The 5fφ level of FB¹³⁺ at R = 0.6 bohr

An electron in ℝ³ has H = −½Δ − 9/r_A − 5/r_B in atomic units, with A and B fixed 0.6 apart. In ξ = (r_A+r_B)/0.6 and η = (r_B−r_A)/0.6, 5fφ has axial angular momentum m = 3, one node in ξ and no node in η. We enclose the 5fφ eigenvalue E.

Bounds are rounded outwards (lower ones down, upper ones up). Gaps and percentages come from the printed numbers, unless stated otherwise.

At R = 0 the level is the 5f state of charge 14, at −98/25. At large R, 5fφ becomes A's n = 5 parabolic state with n₁ = 1, n₂ = 0, at −81/50. The united-atom series −98/25 + (14/25)R² estimates −3.718, without proof.

With E = −(50/9)p², 2r_Ar_B(H−E) splits into
X = −∂(ξ²−1)∂ + 9/(ξ²−1) + p²(ξ²−1) − 8.4ξ on ξ > 1 and Y = −∂(1−η²)∂ + 9/(1−η²) + p²(1−η²) − 2.4η on |η| < 1.
Let α be X's second eigenvalue, and β Y's lowest. Both grow with p, and they cancel at the p of 5fφ. So any p and λ with α ≥ λ ≥ −β prove E ≥ −(50/9)p², and the reverse inequalities prove the reverse.

For a lower bound take p = 0.825 and λ = −12.5, and put ν = 8.4/2p = 56/11 and x = 1.65(ξ−1). Expand in Laguerre functions, f = x^(3/2) e^(−x/2) Σ cₖLₖ⁽³⁾(x), whose squared norms go as the binomials C(k+3,3). X is the diagonal 3.3(k+2) − ν(ν−1) − 8.4, plus D†D with D = x d/dx + x/2 − 45/11, minus 7.425/(x+3.3). D†D is a sum of squares that link neighbouring k. The last term is −9/4 plus more squares, since f²x/(x+3.3) is the minimum of (f−d)² + xd²/3.3 over a second series d with coefficients dₖ. Dropping the squares that reach k ≥ 4 can only lower X + 12.5. It leaves a diagonal tail ≥ 0.823 and this form, exact in the proof and rounded here:
−12.38c₀² − 36.31c₁² − 57.76c₂² − 49.53c₃² + (2.591c₀ + 4c₁)² + 4(1.591c₁ + 5c₂)² + 10(0.5909c₂ + 6c₃)² + 2.25(c₀ − d₀)² + 9(c₁ − d₁)² + 22.5(c₂ − d₂)² + 45(c₃ − d₃)² + 2.727(d₀ − d₁)² + 13.64(d₁ − d₂)² + 40.91(d₂ − d₃)².
Gaussian elimination, here and below on the exact form, gives the pivots 4.98 (d₀), −4.43 (c₀), 24.2 (d₁), 17.2 (c₁), 66.8 (d₂), 7.92 (c₂), 56.0 (d₃), 191 (c₃). Each negative one counts an eigenvalue under λ, and with one negative pivot, α ≥ −12.5.

On series Σ (2l+1)uₗPₗ⁽³⁾(η) of associated Legendre functions, Y − 12.5 has the form Σ C(l+3,6)[(2l+1)(l²+l−14.9)uₗ² + 2.4(l+4)(uₗ−uₗ₊₁)² + 0.680625(l+4)(l+5)(uₗ−uₗ₊₂)²/(2l+3)]. Dropping the squares that reach l ≥ 7 leaves a tail ≥ 41.1 and this symmetric 4×4 band matrix:
l | diagonal | to l+1 | to l+2 | pivot
3 | 0.735 | −16.8 | −4.235 | 0.735
4 | 503.7 | −134.4 | −31.19 | 120
5 | 5394 | −604.8 | – | 4923
6 | 30229 | – | – | 30131
With no negative pivot, β ≥ 12.5 and E ≥ −(50/9)(0.825)² ≥ −3.782.

For an upper bound keep every square, but set the coefficients with k ≥ 4 or l ≥ 7 to zero, which can only raise α and β. At p = 0.82, λ = −12.6 and ν = 210/41, X + 12.6 gives
−12.60c₀² − 37.29c₁² − 60.42c₂² − 55.25c₃² + (2.622c₀ + 4c₁)² + 4(1.622c₁ + 5c₂)² + 10(0.6220c₂ + 6c₃)² + 20(−0.3780c₃)² + 2.25(c₀ − d₀)² + 9(c₁ − d₁)² + 22.5(c₂ − d₂)² + 45(c₃ − d₃)² + 2.744(d₀ − d₁)² + 13.72(d₁ − d₂)² + 41.16(d₂ − d₃)² + 96.04d₃²,
with pivots 4.99 (d₀), −4.49 (c₀), 24.3 (d₁), 16.9 (c₁), 67.0 (d₂), 2.32 (c₂), 142 (d₃), −265 (c₃), so α < −12.6. Y − 12.6 gives Σ C(l+3,6)[(2l+1)(l²+l−15)uₗ² + 2.4(l+4)(uₗ−uₗ₊₁)² + 0.6724(l+4)(l+5)(uₗ−uₗ₊₂)²/(2l+3)], which is about −0.016 at (u₃, u₄, u₅, u₆) = (1, 0, 0, 0). So β < 12.6 and E < −3.735.

Keeping N Laguerre and L Legendre terms, and tuning p, gives these bounds on E. The spreads are the distances between the two bounds on α, and on β, at the true p.
N | L | α spread | β spread | lower | upper | gap/(−E) | time
0 | 0 | – | – | −6.27 | none | – | 5 ms
3 | 2 | 3 | 0.6 | −4.19 | −3.74 | 12% | 7 ms
4 | 4 | 0.001 | 5×10⁻⁵ | −3.75784 | −3.75760 | 0.0064% | 6 ms
5 | 4 | 7×10⁻⁵ | 5×10⁻⁵ | −3.757744 | −3.757723 | 0.00056% | 7 ms
6 | 6 | 6×10⁻⁶ | 9×10⁻¹⁰ | −3.7577304 | −3.7577291 | 3.5×10⁻⁵% | 8 ms
8 | 6 | 1×10⁻⁷ | 9×10⁻¹⁰ | −3.757729799 | −3.757729772 | 7.2×10⁻⁷% | 8 ms
The first row, with no squares, solves 12p + 4.2/p − 17.64/p² = 1.05. With long cuts but one whole group of squares omitted, the bound is −5.11 without D†D (36% too low), −4.21 without 2.4(1−η) (12% too low), −4.00 without the differences of the dₖ (6.4% too low) and −3.87 without p²(1−η²) (3.0% too low). The estimate −3.718 was 1.1% too high.

Uncertified, the eigenfunctions of X and Y for 5fφ have ⟨ξ⟩ = 4.848, ⟨ξ²⟩ = 31.46, ⟨η⟩ = 0.068 and ⟨η²⟩ = 0.116. So ⟨1/r_A⟩ = (10/3)(4.848 + 0.068)/(31.46 − 0.116) = 0.523, ⟨1/r_B⟩ = (10/3)(4.848 − 0.068)/(31.46 − 0.116) = 0.508. Their unrounded values give ⟨−½Δ⟩ = 3.49 and, by the virial theorem, dE/dR = 0.45.

Stretching FB¹³⁺ in 5fφ, cuts that reach a gap of 0.01% before rounding give:
R | p | N | L | E
0.3 | 0.42 | 7 | 3 | [−3.8729, −3.8727]
0.6 | 0.82 | 4 | 4 | [−3.7579, −3.7576]
1 | 1.3 | 4 | 4 | [−3.5666, −3.5663]
1.5 | 1.9 | 4 | 5 | [−3.3304, −3.3303]
2.5 | 3.0 | 4 | 6 | [−2.9496, −2.9494]
5 | 5.5 | 4 | 9 | [−2.4339, −2.4337]